A one-dimensional mixture of three Bose gases with contact repulsion

Spinless particles fill an infinite line, with ħ = 1, total density 1 and pair potentials λc δ(x − x′). We bound the ground-state energy per particle, E, at λ = 0.05, 0.1, 1 and 2.

Species | Density | Mass | c with A | c with B | c with C
A (boson) | 0.1 | 1 | 3 | 3 | 1
B (boson) | 0.2 | 1 | 3 | 4 | 3
C (boson) | 0.7 | 1 | 1 | 3 | 3

Bounds on E and e(γ) are rounded outwards (lower ones down, upper ones up). Gaps come from the printed numbers.

A Lieb–Liniger gas of density n, inverse mass μ and coupling g has the energy density μn³e(γ)/2, with γ = g/(μn). Here e rises from γ at weak coupling to π²/3, and is enclosed from its integral equation, at the unrounded γ. The lowest state of any symmetry is bosonic, so this is a lower bound for any set of species that share μ and g. Split H into such pieces, where the μ's of those that hold a species add to at most its 1/mass, and the g's of those that hold a pair to at most its λc. The pieces' energies add to a lower bound.

λ | Piece | n | μ | g | γ | e(γ) ≥ | Energy
0.05 | ABC | 1 | 0.33 | 0.05 | 0.152 | 0.12796 | 0.021113
0.05 | AB | 0.3 | 0.072 | 0.05 | 2.31 | 1.1546 | 0.001122
0.05 | BC | 0.9 | 0.594 | 0.1 | 0.187 | 0.15498 | 0.033555
0.05 | A | 0.1 | 0.598 | 0.05 | 0.836 | 0.55619 | 0.000166
So E ≥ 0.05595. Unused coupling: AB 0.05.
0.1 | ABC | 1 | 0.34 | 0.1 | 0.294 | 0.2319 | 0.03942
0.1 | AB | 0.3 | 0.055 | 0.1 | 6.06 | 1.926 | 0.00143
0.1 | BC | 0.9 | 0.605 | 0.2 | 0.367 | 0.2815 | 0.06208
0.1 | A | 0.1 | 0.605 | 0.1 | 1.65 | 0.9230 | 0.00028
So E ≥ 0.1032. Unused coupling: AB 0.1.
1 | ABC | 1 | 0.38 | 1 | 2.63 | 1.250 | 0.2375
1 | BC | 0.9 | 0.62 | 2 | 3.58 | 1.494 | 0.3376
1 | A | 0.1 | 0.62 | 2 | 32.3 | 2.918 | 0.0009
So E ≥ 0.576. Unused coupling: AB 2, BB 1.
2 | ABC | 1 | 0.4 | 2 | 5.00 | 1.768 | 0.3536
2 | BC | 0.9 | 0.596 | 4 | 7.46 | 2.092 | 0.4545
2 | A | 0.1 | 0.6 | 4 | 66.7 | 3.101 | 0.0009
2 | B | 0.2 | 0.004 | 2 | 2500 | 3.284 | 0.0001
So E ≥ 0.809. Unused coupling: AB 4.

From above, a group of species shares one Lieb–Liniger wavefunction, with μ averaged over its particles and g over its pairs. Groups that overlap are independent, and add the mean field λc n n′ for each two of their species. Separate domains divide the line; n is then the density inside one, and its energy is weighted by its share.

λ | Group | Domain (share) | n | μ | g | γ | e(γ) ≤ | Energy
0.05 | A | 1 (1) | 0.1 | 1 | 0.15 | 1.50 | 0.86236 | 0.000431
0.05 | BC | 1 (1) | 0.9 | 1 | 247/1620 | 0.169 | 0.14168 | 0.051642
Mean field adds 0.006500, so E ≤ 0.05858.
0.1 | A | 1 (1) | 0.1 | 1 | 0.3 | 3.00 | 1.353 | 0.00068
0.1 | BC | 1 (1) | 0.9 | 1 | 247/810 | 0.339 | 0.2626 | 0.09572
Mean field adds 0.01300, so E ≤ 0.1094.
1 | A | 1 (0.77) | 10/77 | 1 | 3 | 23.1 | 2.791 | 0.0024
1 | C | 1 (0.77) | 10/11 | 1 | 3 | 3.30 | 1.428 | 0.4131
1 | B | 2 (0.23) | 20/23 | 1 | 4 | 4.60 | 1.700 | 0.1285
Mean field adds 0.0909, so E ≤ 0.635.
2 | ABC | 1 (1) | 1 | 1 | 5.52 | 5.52 | 1.851 | 0.9255
So E ≤ 0.926.

Method | λ = 0.05 | λ = 0.1 | λ = 1 | λ = 2
E ≥, pieces of one species (0.02 s per λ) | 0.03302 | 0.0599 | 0.293 | 0.390
E ≥, pieces of up to two species (0.05 s) | 0.05195 | 0.0956 | 0.524 | 0.731
E ≥, pieces of up to three species (0.06 s) | 0.05595 | 0.1032 | 0.576 | 0.809
E ≤, all independent | 0.06053 | 0.1150 | 0.844 | 1.491
E ≤, one group | 0.05874 | 0.1097 | 0.644 | 0.926
E ≤, all apart | 0.06697 | 0.1244 | 0.698 | 0.981
E ≤, best grouping | 0.05858 | 0.1094 | 0.635 | 0.926
best gap/upper bound | 4.5% | 5.7% | 9.3% | 13%